Making a bootstrap see the offset charge of two capacitively coupled Josephson junctions

Superconducting islands 1 and 2 and the ground, 0, are joined by the junctions 1–0 and 1–2 (area 0.5). A junction of the default area, 1, has capacitance C and Josephson energy 0.5, in units of e²/2C. A further capacitance C joins each of 1–0 and 2–0. H = 4(n − g)ᵀc⁻¹(n − g) + V, where c is the capacitance matrix in units of C, nⱼ = −i ∂/∂φⱼ counts Cooper pairs, with no cut-off, the offset charges are g = (0.2, 0.75), and
  V = −0.5 cos φ₁ − 0.25 cos(φ₁ − φ₂).
Bound the ground energy E₀.

Bounds, including those on the charging energy, ε and the shift, are rounded outwards (lower ones down, upper ones up). Gaps and percentages come from the printed numbers.

Here c = [2.5, −0.5; −0.5, 1.5], so the charging energy at g = 0 is (12n₁² + 8n₁n₂ + 20n₂²)/7. With the offsets it is (1200n₁² + 800n₁n₂ + 2000n₂² − 1080n₁ − 3160n₂ + 1293)/700. With uⱼ = exp(iφⱼ), n − g has the same commutators as n, so squares alone can't prove more than the ground energy at g = 0. But charges are integers, which makes each of these products P nonnegative:
  n₁(n₁ − 1), n₂(n₂ − 1), (n₁ + n₂)(n₁ + n₂ − 1), (n₁ − n₂)(n₁ − n₂ + 1)

Subtracting
  0.2n₁(n₁ − 1) + 1.2n₂(n₂ − 1)
leaves the charging energy (1060n₁² + 800n₁n₂ + 1160n₂² − 940n₁ − 2320n₂ + 1293)/700, which is at least 0.1824 for all real n. Its offset can only raise the energy, so E₀ ≥ 0.1824 + min ε, where ε is the local energy of any exp F under (53n₁² + 40n₁n₂ + 58n₂²)/35 + V. Take
  F = 0.25 cos φ₁ + 0.11 cos(φ₁ − φ₂)
  ∂₁F = −0.25 sin φ₁ − 0.11 sin(φ₁ − φ₂)
  ∂₂F = 0.11 sin(φ₁ − φ₂)
  ε = (−41716 − 85000 cos φ₁ − 18150 cos φ₂ + 33125 cos 2φ₁ − 18800 cos(φ₁ − φ₂) + 18150 cos(2φ₁ − φ₂) + 8591 cos(2φ₁ − 2φ₂))/700000
A sum of squares proves ε ≥ −0.21, so E₀ ≥ −0.0276. With more harmonics,
  F = 0.31 cos φ₁ + 0.02 cos φ₂ − 0.01 cos 2φ₁ + 0.12 cos(φ₁ − φ₂) − 0.01 cos(2φ₁ − φ₂)
  ε = (−61791 − 14156 cos φ₁ − 1696 cos φ₂ + 8605 cos 2φ₁ + 4064 cos(φ₁ + φ₂) − 1748 cos(φ₁ − φ₂) + 232 cos 2φ₂ − 6572 cos 3φ₁ − 160 cos(2φ₁ + φ₂) − 13288 cos(2φ₁ − φ₂) + 1824 cos(φ₁ − 2φ₂) + 212 cos 4φ₁ − 6916 cos(3φ₁ − φ₂) + 10152 cos(2φ₁ − 2φ₂) + 344 cos(4φ₁ − φ₂) − 2496 cos(3φ₁ − 2φ₂) + 190 cos(4φ₁ − 2φ₂))/700000
Now ε ≥ −0.142, so E₀ ≥ 0.0404. On the charge states (−1, 1), (−1, 2), (0, 1), (1, 0), (1, 1),
  H = [1613/700, 0, −0.25, 0, 0; 0, 3653/700, −0.125, 0, 0; −0.25, −0.125, 0.19, −0.125, −0.25; 0, 0, −0.125, 1413/700, 0; 0, 0, −0.25, 0, 1053/700],
and the vector (0.11, 0.02, 1, 0.07, 0.18) gives E₀ ≤ 0.1059.

Level L imposes ⟨O†O⟩ ≥ 0 on products of up to L of V's exponentials, or up to L − 1 and one charge, and ⟨O†PO⟩ ≥ 0 on products of up to L − 1. The duals are checked exactly. The gap is the distance to the best upper bound, relative to the shift E₀(g) − E₀(0) ≈ 0.184.

L | free moments | lower bound without P | with P | gap | seconds
1 | 15 | −0.141 | 0.017 | 0.47 | 0.02
2 | 67 | −0.0808 | 0.1024 | 0.0098 | 0.1
3 | 167 | −0.079633 | 0.104184 | 1.4×10⁻⁴ | 2
4 | 315 | −0.07961650 | 0.10421020 | 1.4×10⁻⁶ | 19

A trial state with all |nⱼ| ≤ 15 gives E₀ ≤ 0.10421046. At g = 0, the last bound without P and a similar trial state put E₀(0) in [−0.07961650, −0.07961629], so the shift lies in [0.18382649, 0.18382696]. At level 2 the heaviest term with P is about 1.2 O†PO, with P = n₂(n₂ − 1) and O ≈ 1 − 0.1u₁ + 0.1u₁⁻¹, rounded to tenths and without any smaller terms.

kept at level 2 (selected cases) | lower bound | part of the full gain
no P | −0.0808 | 0%
only ⟨P⟩ ≥ 0 | 0.0865 | 91.3%
only single islands' P | 0.1024 | 100%
only P = n₁(n₁ − 1) | −0.0284 | 28.6%
only P = n₂(n₂ − 1) | 0.0841 | 90.0%
only P = (n₁ + n₂)(n₁ + n₂ − 1) | −0.0780 | 1.5%
everything | 0.1024 | 100%

The last optimum without P has ⟨n⟩ = g, and its least ⟨P⟩ is ⟨(n₁ − n₂)(n₁ − n₂ + 1)⟩ = −0.20, which no integer charge allows.

As the first offset varies, with the products P shifted to follow it:

g₁ | E₀, from level 2 and a trial state
0 | [0.0941, 0.0958]
0.4 | [0.2141, 0.2170]
0.6 | [0.31320, 0.31409]
0.8 | [0.1929, 0.1959]